Ground-state phase diagram of the Ising model on the honeycomb lattice

The infinite honeycomb lattice consists of the integer points (x, y) with x − y not divisible by 3, with metric R² = x² + xy + y². Each site has a spin σ = ±1, and H = Σ J σᵢσⱼ, counting each pair once, with couplings labelled by symmetry class.

class | R² | example | pairs per site
1 | 1 | (1,0) to (0,1) | 3/2
3 | 4 | (−1,0) to (1,0) | 3/2
5 | 9 | (−2,0) to (1,0) | 3

Bound the ground-state energy per site, E₀, for all real J₁, J₃ and J₅.

With spatial averages C = ⟨σᵢσⱼ⟩, the energy per site is E = (3/2)J₁C₁ + (3/2)J₃C₃ + 3J₅C₅. An inequality that holds in every state of a small cluster can be averaged over all the cluster's symmetry images. That makes it a linear constraint on these moments in any configuration, periodic or not. Below, a, b, c, … are the values on a cluster's sites, in order, and brackets give the classes of their pairs.

On the straight row a (−1,0), b (1,0), c (2,0) [bc in class 1; ab in 3; ac in 5], ⟨(a−b+c)²⟩ = 3 − 2C₁ − 2C₃ + 2C₅ ≥ 1, as the sum is odd, so L₁ = 1 − C₁ − C₃ + C₅ ≥ 0.
On the sites of L₁, (a+b−c)² ≥ 1 gives L₂ = 1 − C₁ + C₃ − C₅ ≥ 0.
On the equilateral triangle a (0,1), b (3,1), c (0,4) [all pairs in class 5], (a+b+c)² ≥ 1 gives L₃ = 1 + 3C₅ ≥ 0.
On the sites of L₁, (b+c−a)² ≥ 1 gives L₄ = 1 + C₁ − C₃ − C₅ ≥ 0.
On the sites of L₁, (a+b+c)² ≥ 1 gives L₅ = 1 + C₁ + C₃ + C₅ ≥ 0.
On a (0,2), b (2,0), c (1,0), d (0,1) [bc, cd, da in 1; ab in 3], one of a ≠ b, b = c, c = d, d = a must fail. Their failure rates obey (1 + C₃)/2 + 3(1 − C₁)/2 ≥ 1, or L₆ = 2 − 3C₁ + C₃ ≥ 0.
On the sites of L₆, one of a = b, b ≠ c, c ≠ d, d ≠ a must fail. Their failure rates obey (1 − C₃)/2 + 3(1 + C₁)/2 ≥ 1, or L₇ = 2 + 3C₁ − C₃ ≥ 0.

These enclose a polytope with 6 vertices. As E is linear, its least value at a vertex bounds E₀ from below.

vertex | k with Lₖ = 0 | C₁ | C₃ | C₅ | E
I | 1, 2, 4, 6 | 1 | 1 | 1 | (3J₁ + 3J₃ + 6J₅)/2
II | 2, 4, 5, 7 | −1 | −1 | 1 | (6J₅ − 3J₁ − 3J₃)/2
III | 2, 3, 5, 6 | 1/3 | −1 | −1/3 | (J₁ − 3J₃ − 2J₅)/2
IV | 1, 3, 4, 7 | −1/3 | 1 | −1/3 | (3J₃ − J₁ − 2J₅)/2
V | 1, 3, 6 | 2/3 | 0 | −1/3 | J₁ − J₅
VI | 3, 5, 7 | −2/3 | 0 | −1/3 | −J₁ − J₅

Periodic structures realize these:
I: σ = +1 everywhere.
II: σ = −1 only where x − y ≡ 1 mod 3 (2-site cell).
III: σ = −1 only where x − y ≡ 1, 2 mod 6 (4-site cell).
IV: σ = −1 only where x + y ≡ 0 mod 2 (4-site cell).
V: σ = −1 only where x − y ≡ 1, 2, 4, 5 mod 12 (8-site cell).
VI: σ = −1 only where x − y ≡ 1, 4, 8, 11 mod 12 (8-site cell).

As all 6 are realized, the bound is always exact. A realized vertex is a ground state wherever no adjacent vertex (in brackets) is lower:
I: J₁ + J₃ ≤ 0 (II), J₁ + 3J₃ + 4J₅ ≤ 0 (III), J₁ + 2J₅ ≤ 0 (IV), J₁ + 3J₃ + 8J₅ ≤ 0 (V).
II: J₁ + J₃ ≥ 0 (I), J₁ ≥ 2J₅ (III), J₁ + 3J₃ ≥ 4J₅ (IV), J₁ + 3J₃ ≥ 8J₅ (VI).
III: J₁ + 3J₃ + 4J₅ ≥ 0 (I), 2J₅ ≥ J₁ (II), J₁ + 3J₃ ≥ 0 (V), J₃ ≥ J₁ (VI).
IV: J₁ + 2J₅ ≥ 0 (I), 4J₅ ≥ J₁ + 3J₃ (II), J₁ ≥ J₃ (V), J₁ + 3J₃ ≤ 0 (VI).
V: J₁ + 3J₃ + 8J₅ ≥ 0 (I), J₁ + 3J₃ ≤ 0 (III), J₃ ≥ J₁ (IV).
VI: 8J₅ ≥ J₁ + 3J₃ (II), J₁ ≥ J₃ (III), J₁ + 3J₃ ≥ 0 (IV).

The last table starts from the box in which each moment has its own range, and admits the Lₖ by cluster size. It counts the region's vertices and those that a structure realizes. The searches whose results were kept took 0.5 s.

inequalities | vertices | realized | relative volume
none | 8 | 2 | 4.50
up to 3 sites | 6 | 4 | 1.11
up to 4 sites | 6 | 6 | 1.00